A parabolic quantum dot with Dresselhaus coupling in a magnetic field

An electron in the continuum plane has H = ½π² + ½r² + 0.75(σ_xπ_x − σ_yπ_y) + ½σ_z, with π = p + 0.75(−y, x) for a field B = 1.5, Pauli matrices σ and ħ = m = e = 1. Enclose E, the lowest level with J = L_z − σ_z/2 = −5/2.

Bounds, including intermediate ones, are rounded outwards (lower ones down, upper ones up). Relative gaps and percentages come from the printed numbers.

The Fock–Darwin frequencies are Ω = √(1 + 0.5625) = 1.25 and Ω ± B/2 = 2 and 0.5. With n₊ and n₋ circular quanta, L_z = n₊ − n₋ and the energy is 1.25 + 2n₊ + ½n₋ + ½σ_z. The coupling raises n₊ while turning ↓ to ↑, with the squared element (0.75·2)²(n₊ + 1)/1.25 = 1.8(n₊ + 1), and raises n₋ while turning ↑ to ↓, with 0.1125(n₋ + 1). The sector is a chain with energies aᵢ and bonds bᵢ from i to i + 1:
i | n₊, n₋, spin | aᵢ | bᵢ²
0 | 0, 2, ↑ | 2.75 | 0.3375
1 | 0, 3, ↓ | 2.25 | 1.8
2 | 1, 3, ↑ | 5.25 | 0.45
3 | 1, 4, ↓ | 4.75 | 3.6
4 | 2, 4, ↑ | 7.75 | 0.5625
5 | 2, 5, ↓ | 7.25 | 5.4
6 | 3, 5, ↑ | 10.25 | 0.675
7 | 3, 6, ↓ | 9.75 | 7.2

Read as a gauge field, the coupling costs 0.5625, and the diamagnetic inequality gives H ≥ 1 − 0.5625 − 0.5 = −0.0625. Completing a square on each mode instead leaves 1.25 − 0.5 − 0.9 for ↓ and 1.25 + 0.5 − 0.225 for ↑, so H ≥ −0.15.

Cutting the chain gives upper bounds. For lower bounds, Cauchy–Schwarz trades each bond b of the tail for shifts −w and −b²/w of its two sites. If the tail then stays above ε, there are at most as many levels below ε as negative pivots dᵢ = aᵢ − ε − bᵢ²/dᵢ₊₁.

Keep 3 sites, with w alternating between 0.18 and 0.72 from b₂ on. Site 3 becomes 4.75 − 0.72 − 0.45/0.18 ≥ 1.530, and site 4 becomes 7.75 − 0.18 − 3.6/0.72 ≥ 2.570. Every two sites these rise by 1.9 and 0. At ε = 1.482:
  d₂ = 3.768 − 0.18 ≈ 3.588
  d₁ = 0.768 − 1.8/3.588 ≈ 0.2663278
  d₀ = 1.268 − 0.3375/0.2663278 ≈ 0.00076
With no negative pivots, E ≥ 1.482. The plain cut at ε = 1.501 has
  d₂ = 3.749
  d₁ = 0.749 − 1.8/3.749 ≈ 0.268872
  d₀ = 1.249 − 0.3375/0.268872 ≈ −0.0062
With one negative pivot, E ≤ 1.501.

Keep 6 sites, with w alternating between 0.72 and 0.09 from b₅ on. Site 6 becomes 10.25 − 0.09 − 5.4/0.72 ≥ 2.6600000, and site 7 becomes 9.75 − 0.72 − 0.675/0.09 ≥ 1.5300000. Every two sites these rise by 0 and 1.3. At ε = 1.4833790:
  d₅ = 5.766621 − 0.72 ≈ 5.0466
  d₄ = 6.266621 − 0.5625/5.0466 ≈ 6.15516
  d₃ = 3.266621 − 3.6/6.15516 ≈ 2.6817459
  d₂ = 3.766621 − 0.45/2.6817459 ≈ 3.598819867
  d₁ = 0.766621 − 1.8/3.598819867 ≈ 0.266457039
  d₀ = 1.266621 − 0.3375/0.266457039 ≈ 0.00000030
With no negative pivots, E ≥ 1.4833790. The plain cut at ε = 1.4833875 has
  d₅ = 5.7666125
  d₄ = 6.2666125 − 0.5625/5.766613 ≈ 6.1690682
  d₃ = 3.2666125 − 3.6/6.1690682 ≈ 2.68305598
  d₂ = 3.7666125 − 0.45/2.68305598 ≈ 3.598893301
  d₁ = 0.7666125 − 1.8/3.598893301 ≈ 0.2664587445
  d₀ = 1.2666125 − 0.3375/0.2664587445 ≈ −0.000000088
With one negative pivot, E ≤ 1.4833875.

In exact arithmetic, with gaps relative to the oscillator energy 1.25:
sites | first w | lower | upper | relative gap | seconds
1 | 1.5 | 1.2 | 2.8 | 1.3 | 0.02
2 | 0.72 | 1.29 | 1.87 | 0.46 | 0.04
3 | 0.18 | 1.482 | 1.501 | 0.015 | 0.04
4 | 0.72 | 1.4824 | 1.4865 | 0.0033 | 0.04
5 | 0.12 | 1.483373 | 1.483446 | 5.8e-5 | 0.04
6 | 0.72 | 1.4833790 | 1.4833875 | 6.8e-6 | 0.04
8 | 0.72 | 1.4833803334 | 1.4833803408 | 5.9e-9 | 0.04

The eigenstate's weights on sites 0 to 5 are about 0.1548, 0.7359, 0.1022, 0.0064, 6.1e-4 and 1.3e-5 (uncertified). They give ⟨σ_z⟩ ≈ −0.485. Second-order perturbation theory from site 1 gives 2.25 − 0.3375/0.5 − 1.8/3 ≈ 0.975, which is below the best lower bound by 41% of 1.25.

The lowest level at six values of J:
J | without the coupling | lower | upper
3/2 | 2.75 | 1.82298 | 1.82299
1/2 | 0.75 | 0.23154 | 0.23155
−1/2 | 1.25 | 0.63787 | 0.63788
−3/2 | 1.75 | 1.05643 | 1.05644
−5/2 | 2.25 | 1.48338 | 1.48339
−7/2 | 2.75 | 1.91654 | 1.91655
Of these, J = 1/2 is the lowest.